Ground-state bootstrap of a Kerr oscillator and one linear mode with one-photon driving

Bosonic modes a and b have, with no cut-off on the number of quanta,
  H = a†²a² − 3a†a − (a† + a) + 2b†b + (b† + b) + (a†b† + ab).
Bound its lowest eigenvalue E₀ on both sides.

Bounds, including derived ones, are rounded outwards (lower ones down, upper ones up). Widths and growth factors come from the printed numbers, and keep two significant digits.

Means are taken in a ground state, averaged over complex conjugation, so they are real. The equations of motion are
  [a, H] = 2a†a² − 3a + b† − 1
  [b, H] = a† + 2b + 1
Stationarity, ⟨[O, H]⟩ = 0, gives
  O = a: 2⟨a†a²⟩ − 3⟨a⟩ + ⟨b⟩ − 1 = 0
  O = b: ⟨a⟩ + 2⟨b⟩ + 1 = 0
  O = a²: 4⟨a†a³⟩ − 4⟨a²⟩ + 2⟨b†a⟩ − 2⟨a⟩ = 0
  O = a†b: −2⟨a†b†a²⟩ + ⟨a²⟩ + 5⟨b†a⟩ − ⟨b²⟩ + ⟨a⟩ + ⟨b⟩ = 0
  O = ab: 2⟨a†a²b⟩ + ⟨a†a⟩ − ⟨ab⟩ + ⟨b†b⟩ + ⟨a⟩ − ⟨b⟩ + 1 = 0
No operator lowers the ground energy, so ⟨O†[H, O]⟩ ≥ 0:
  O = a: −2⟨a†²a²⟩ + 3⟨a†a⟩ − ⟨ab⟩ + ⟨a⟩ ≥ 0
  O = a†: 2⟨a†²a²⟩ + ⟨a†a⟩ + ⟨ab⟩ − ⟨a⟩ − 3 ≥ 0
  O = b: −⟨ab⟩ − 2⟨b†b⟩ − ⟨b⟩ ≥ 0
  O = b†: ⟨ab⟩ + 2⟨b†b⟩ + ⟨b⟩ + 2 ≥ 0
  O = a†a: −⟨ab⟩ + ⟨a⟩ ≥ 0
  O = a†b: 2⟨a†²b†a²b⟩ − ⟨a†a²b⟩ − ⟨a†b†ab⟩ + ⟨b†ab²⟩ − ⟨a†ab⟩ − ⟨b†ab⟩ − 2⟨ab⟩ − 5⟨b†b⟩ − ⟨b⟩ ≥ 0

For a short certificate, H equals −9.34 + v†Gv, where the positive pivots of G's Gaussian elimination show that it is a sum of squares:
  v = (b, a†a, b†, a, a†, 1), G = [1.823, −0.383, 0, 0.118, 0.704, 2.03; −0.383, 1, 0.383, 0.517, −0.517, −2.59; 0, 0.383, 0.177, 0.296, −0.118, −1.03; 0.118, 0.517, 0.296, 0.67, 0, −1.8; 0.704, −0.517, −0.118, 0, 0.51, 1.317; 2.03, −2.59, −1.03, −1.8, 1.317, 8.653], pivots ≈ 1.8, 0.92, 0.017, 0.060, 0.0038, 0.021
So E₀ ≥ −9.34.

By themselves, squares O†O with O above weight 2 add nothing, since their leading terms can't cancel. They count in the rows that impose both ⟨O†O⟩ ≥ 0 and ⟨O†[H, O]⟩ ≥ 0. The weights are 1 for a and 2 for b. The table has the least and greatest ⟨H⟩ that the constraints allow, for all O up to a weight, from exactly checked semidefinite duals. The width between them is relative to 1.35, the best upper bound's gain over the best coherent state, whose energy is about −7.812.

constraints | free moments | lower | upper | width | seconds
squares only | 16 | −9.228 | none | — | 0.01
both, weight 2 | 14 | −9.228 | −4.24 | 3.7 | 0.05
both, weight 3 | 33 | −9.1657 | −8.92 | 0.18 | 0.1
both, weight 4 | 60 | −9.163685 | −9.163577 | 8.0×10⁻⁵ | 0.7
both, weight 5 | 102 | −9.16367425 | −9.16367353 | 5.3×10⁻⁷ | 5

A trial state with 30 oscillator states a mode gives E₀ ≤ −9.16367401. With constraints left out at weight 4, each bound's distance from the opposite end of the best interval, [−9.16367425, −9.16367401], grows by the factor in brackets:

restriction | lower | upper
O above weight 2 only annihilates | −9.228 (×5900) | −4.33 (×50000)
O above weight 2 has at most one creation operator | −9.16378 (×9.6) | −9.1574 (×65)
no O above weight 2 mixes modes | −9.16420 (×48) | −9.123 (×420)
⟨O†[H, O]⟩ ≥ 0 only to weight 3, stationarity kept | −9.16398 (×28) | −9.112 (×530)
⟨O†O⟩ only to weight 3 | −9.16394 (×24) | −9.1563 (×76)

With ⟨H⟩ at most the trial state's energy, the constraints bound other means, beside uncertified values.

mean of | certified at weight 4 | an optimum with squares only
a†a | [2.58269, 2.58282] | 2.59
b†b | [1.57383, 1.57388] | 1.59
a†²a² | [4.98522, 4.98562] | 4.94
a† + a | [2.94470, 2.94478] | 2.91
a†² + a² | [3.22910, 3.22921] | 3.03
a†b + b†a | [−3.40997, −3.40985] | −3.37
a†b† + ab | [−4.13147, −4.13136] | −4.21
a†b†ab | [4.52029, 4.52041] | not fixed

The best coherent state, rounded to a = 1.5 and b = −1.2, gives E₀ ≤ −7.807. The ratio ⟨a†²a²⟩/⟨a†a⟩² is in [0.7473, 0.7475], so the number distribution is narrower than Poisson's. The variance of a + a† is in [0.7227, 0.7236], below the vacuum's 1. The covariance of a†a and b†b is positive, in [0.45524, 0.45570].